Bottom of the lowest band, from local energies, in a hexagonal lattice with plane group p6

A particle in the infinite continuum has H = −∇² + V, where

V = 2.5 C₁ − 1.5 C₂
C₁ = cos(2x − y) + cos(x − 2y) + cos(x + y)
C₂ = cos(3x − 2y) + cos(2x + y) + cos(x − 3y)

The coordinates are the phases bᵢ·r of the cell's reciprocal basis, so ∇² = ∂x² + ∂x∂y + ∂y², with energies in units of ħ²b₁²/2m. Reciprocal vectors G = (h, j) have integer entries, and |G|² = h² + hj + j². Bound the least energy E₀, which is measured from V's mean.

Bounds are rounded outwards (lower ones down, upper ones up). Percentages come from the printed numbers.

Term by term V ≥ −(2.5×3 + 1.5×3) = −12, and subdividing the cell proves V ≥ v = −6.49. To improve on E₀ ≥ −6.49, write H = (∇ + ∇S)†·(∇ + ∇S) + ε, with S real and periodic. Here ε = V + ∇²S − |∇S|² is the local energy of exp(−S). The first term is nonnegative and annihilates exp(−S), so min ε ≤ E₀ ≤ max ε (Barta).

Build S from C₁ and C₂. Each symmetrized wave C below has −∇²C = tC, so its coefficient in ∇Cᵢ·∇Cⱼ is that in CᵢCⱼ times (tᵢ + tⱼ − t)/2.

wave | t | size at most
C₁ | 3 | 3
C₂ | 7 | 3
C₃ = cos x + cos y + cos(x − y) | 1 | 3
C₄ = cos 2x + cos 2y + cos(2x − 2y) | 4 | 3
C₅ = cos(3x − y) + cos(2x − 3y) + cos(x + 2y) | 7 | 3
C₆ = cos 3x + cos 3y + cos(3x − 3y) | 9 | 3
C₇ = cos(4x − 2y) + cos(2x − 4y) + cos(2x + 2y) | 12 | 3
C₈ = cos(4x − y) + cos(3x − 4y) + cos(x + 3y) | 13 | 3
C₉ = cos 4x + cos 4y + cos(4x − 4y) | 16 | 3
C₁₀ = cos(5x − 3y) + cos(3x + 2y) + cos(2x − 5y) | 19 | 3
C₁₁ = cos(5x − y) + cos(4x − 5y) + cos(x + 4y) | 21 | 3
C₁₂ = cos(6x − 4y) + cos(4x + 2y) + cos(2x − 6y) | 28 | 3

C₁² = 3/2 + C₁ + C₆ + (1/2) C₇, so |∇C₁|² = 9/2 + (3/2) C₁ − (3/2) C₆ − (3/2) C₇
C₁C₂ = (1/2) C₃ + (1/2) C₄ + (1/2) C₅ + (1/2) C₈ + (1/2) C₉ + (1/2) C₁₀, so ∇C₁·∇C₂ = (9/4) C₃ + (3/2) C₄ + (3/4) C₅ − (3/4) C₈ − (3/2) C₉ − (9/4) C₁₀
C₂² = 3/2 + C₂ + C₁₁ + (1/2) C₁₂, so |∇C₂|² = 21/2 + (7/2) C₂ − (7/2) C₁₁ − (7/2) C₁₂

For S = s₁C₁ + s₂C₂, ε has mean −4.5 s₁² − 10.5 s₂², and its terms include C₁ times 2.5 − 3 s₁ − 1.5 s₁² and C₂ times −1.5 − 7 s₂ − 3.5 s₂².

The coefficients 5/6 and −3/14 would make ∇²S cancel V. Tuned for a term-by-term estimate, S = −0.24 C₂ gives
ε = −0.6048 + 2.5 C₁ − 0.0216 C₂ + 0.2016 C₁₁ + 0.2016 C₁₂.
The waves add up to at most 8.775 in size, so E₀ ≥ −9.38, which is no better than v.

Tuned for the true minimum, S = 0.36 C₁ − 0.16 C₂ gives
ε = −0.852 + 1.2256 C₁ − 0.4696 C₂ + 0.2592 C₃ + 0.1728 C₄ + 0.0864 C₅ + 0.1944 C₆ + 0.1944 C₇ − 0.0864 C₈ − 0.1728 C₉ − 0.2592 C₁₀ + 0.0896 C₁₁ + 0.0896 C₁₂.
Subdivision proves −2.86 ≤ ε ≤ 4.9 everywhere.

Since min ε is concave in S, it can be maximized numerically, and then proved by subdivision. The listed waves join S in order of their terms' sizes in the last ε above. The shortfall is measured from the upper end of −2.0206 ≤ E₀ ≤ −2.0205, which Ritz's method and a Schur complement give in 453 fully symmetric functions (the ground state is positive, so it has that symmetry).

waves in S | rounded coefficients of C₁, C₂ | E₀ ≥ | relative shortfall | time
C₁ and C₂ | 0.36, −0.16 | −2.855 | 41% | 20 ms
+ C₃, C₁₀ | 0.37, −0.18 | −2.738 | 36% | 68 ms
+ C₄, C₆, C₇ | 0.34, −0.19 | −2.576 | 27% | 0.1 s
+ C₅, C₈, C₉, C₁₁, C₁₂ | 0.45, −0.21 | −2.223 | 10% | 0.2 s
+ 12 more from the previous row's ε | 0.52, −0.20 | −2.085 | 3.2% | 1.2 s
+ 24 more from the previous row's ε | 0.56, −0.19 | −2.033 | 0.62% | 8.2 s

Add one wave to C₁ and C₂ and optimize again, for six of the ten others. C₃ with a rounded coefficient of −0.046 gives E₀ ≥ −2.777 (removing 9.3% of the shortfall), C₄ with 0.019 gives −2.759 (12%), C₉ with −0.0070 gives −2.767 (11%) and C₁₀ with −0.012 gives −2.774 (9.7%). C₆ and C₇ each remove little or nothing.

Second-order perturbation theory gives −2.5²×(3/2)/3 − 1.5²×(3/2)/7 ≈ −3.607, which is provably too low, by about 79% of |E₀|.